A one-dimensional cluster A₃B₂ with contact forces

The real line holds three bosons A of mass 2 and two bosons B of mass 3. H = Σpᵢ²/2mᵢ + Σgᵢⱼδ(xᵢ − xⱼ) over ten pairs (ħ = 1), where g(AA) = −1, g(AB) = −1 and g(BB) = 0. Is A₃B₂ stable, and where is the bottom E of its spectrum?

Decimal bounds, including those on the margin of stability, are rounded outwards (lower ones down, upper ones up). Percentages come from the printed bounds.

A pair of reduced mass μ has the cusp exp(−κ|x|), with κ = −μg: κ(AA) = 1 × 1 = 1, κ(AB) = 1 × 6/5 = 6/5 and κ(BB) = 0 × 3/2 = 0. So A₂ is bound at −½ × 1 × 1 = −1/2 and AB is bound at −½ × 6/5 × 1 = −3/5.

Hall–Post: the internal kinetic energy is the sum of the pairs' relative ones with weights (mᵢ + mⱼ)/12, and each weight divides that pair's energy. That gives E ≥ −3 × (1/2)/(1/3) − 6 × (3/5)/(5/12) = −657/50 = −13.1400.

Barta: E is at least the least Hψ/ψ of any positive ψ. The product ψ of the ten cusps cancels every δ, and decays in each gap at the rate a = Σκ of the pairs spanning it. With vᵢ = −∂ᵢ ln ψ/mᵢ, the six orderings up to reflection have
ordering | a | v | Hψ/ψ = −Σ½mv² | probability
AAABB | 22/5, 34/5, 36/5, 18/5 | −11/5, −6/5, −1/5, 6/5, 6/5 | −121/25 − 36/25 − 1/25 − 54/25 − 54/25 = −266/25 | 0.1540
AABAB | 22/5, 34/5, 28/5, 18/5 | −11/5, −6/5, 2/5, 1, 6/5 | −121/25 − 36/25 − 6/25 − 1 − 54/25 = −242/25 | 0.1981
AABBA | 22/5, 34/5, 28/5, 22/5 | −11/5, −6/5, 2/5, 2/5, 11/5 | −121/25 − 36/25 − 6/25 − 6/25 − 121/25 = −58/5 | 0.1620
ABAAB | 22/5, 28/5, 28/5, 18/5 | −11/5, −2/5, 0, 1, 6/5 | −121/25 − 6/25 − 1 − 54/25 = −206/25 | 0.2405
ABABA | 22/5, 28/5, 28/5, 22/5 | −11/5, −2/5, 0, 2/5, 11/5 | −121/25 − 6/25 − 6/25 − 121/25 = −254/25 | 0.0984
BAAAB | 18/5, 28/5, 28/5, 18/5 | −6/5, −1, 0, 1, 6/5 | −54/25 − 1 − 1 − 54/25 = −158/25 | 0.1470
The least value, in AABBA, proves E ≥ −58/5 = −11.6000. The probabilities go as 1/Πa, halved for ABABA and BAAAB with no separate mirror image, and averaging with their unrounded values gives E ≤ −32702/3499 ≤ −9.3460.

The v need not be a gradient. Squaring ∂ᵢ + mᵢvᵢ proves E ≥ −max Σ½mv² whenever the separation speeds of two neighbours, before and after their exchange, add up to at least −2g: 2 for AA, 2 for AB and 0 for BB. The optimum rounds to this, with v reversed and negated in mirror images.
ordering | v | Σ½mv²
AAABB | −2.12, −1.12, −0.12, 1.12, 1.12 | 9.5264
AABAB | −2.13, −1.13, 0.18, 0.94, 1.36 | 9.5204
AABBA | −2.04, −1.04, 0.38, 0.38, 1.96 | 9.518
ABAAB | −2.12, −0.71, −0.02, 0.98, 1.49 | 9.5415
ABABA | −2.07, −0.58, 0, 0.58, 2.07 | 9.579
BAAAB | −1.59, −1, 0, 1, 1.59 | 9.5843
In AABBA, for instance, AA has 2 × 1 = 2, AB has 1.42 + 0.58 = 2 with ABABA, BB has 2 × 0 = 0 and BA has 1.58 + 0.42 = 2 with AABAB. Hence E ≥ −9.5843.

For an upper bound, let the rate in a gap depend freely on the two groups that it separates: a = 4.2 for A–A₂B₂, 4.1 for B–A₃B, 6.6 for A₂–AB₂, 5.9 for AB–A₂B and 7.1 for B₂–A₃.
ordering | probability, rounded to sum to 1 | v | Σ½mv² | contacts Σga
AAABB | 0.1647 | −2.1, −1.2, −0.25, 1, 41/30 | 10.21 | −4.2 − 6.6 − 7.1 = −17.9
AABAB | 0.1982 | −2.1, −1.2, 7/30, 0.9, 41/30 | 9.543 | −4.2 − 6.6 − 5.9 − 4.1 = −20.8
AABBA | 0.1935 | −2.1, −1.2, 7/30, 17/30, 2.1 | 10.82 | −4.2 − 6.6 − 4.2 = −15
ABAAB | 0.2218 | −2.1, −17/30, 0, 0.9, 41/30 | 8.503 | −4.2 − 5.9 − 5.9 − 4.1 = −20.1
ABABA | 0.1082 | −2.1, −17/30, 0, 17/30, 2.1 | 9.783 | −4.2 − 5.9 − 5.9 − 4.2 = −20.2
BAAAB | 0.1136 | −41/30, −0.9, 0, 0.9, 41/30 | 7.223 | −4.1 − 5.9 − 5.9 − 4.1 = −20
The unrounded entries give E ≤ −9.4555, and sums of 3, 8 and 24 such functions, with identical particles told apart and then symmetrized, give −9.4650, −9.4868 and −9.4892 (4.2 s).

Against E ≤ −9.4892, relative gaps are 38% for Hall–Post, 22% for Barta and 0.51% for the unrounded v, whose bound is −9.5377 (20 ms). Uncertified, the optimum's multipliers (and the trial state) give probability 0.206 (0.216) to ABAAB, 0.201 (0.203) to AABAB and 0.211 (0.196) to AABBA, the trial state's three likeliest orderings, while ⟨δ⟩ is 2.07 (2.05) for AA, 2.15 (2.13) for AB and 1.66 (1.75) for BB.

The same bound on the fragments gives thresholds of at least −5.4985 for B + A₃B, at least −4.3574 for A + A₂B₂, at least −2.8663 for AB + A₂B, −2 for B₂ + A₃ and at least −1.8334 for A₂ + AB₂. So A₃B₂ is stable, by at least 3.9907, or about 42% of |E|.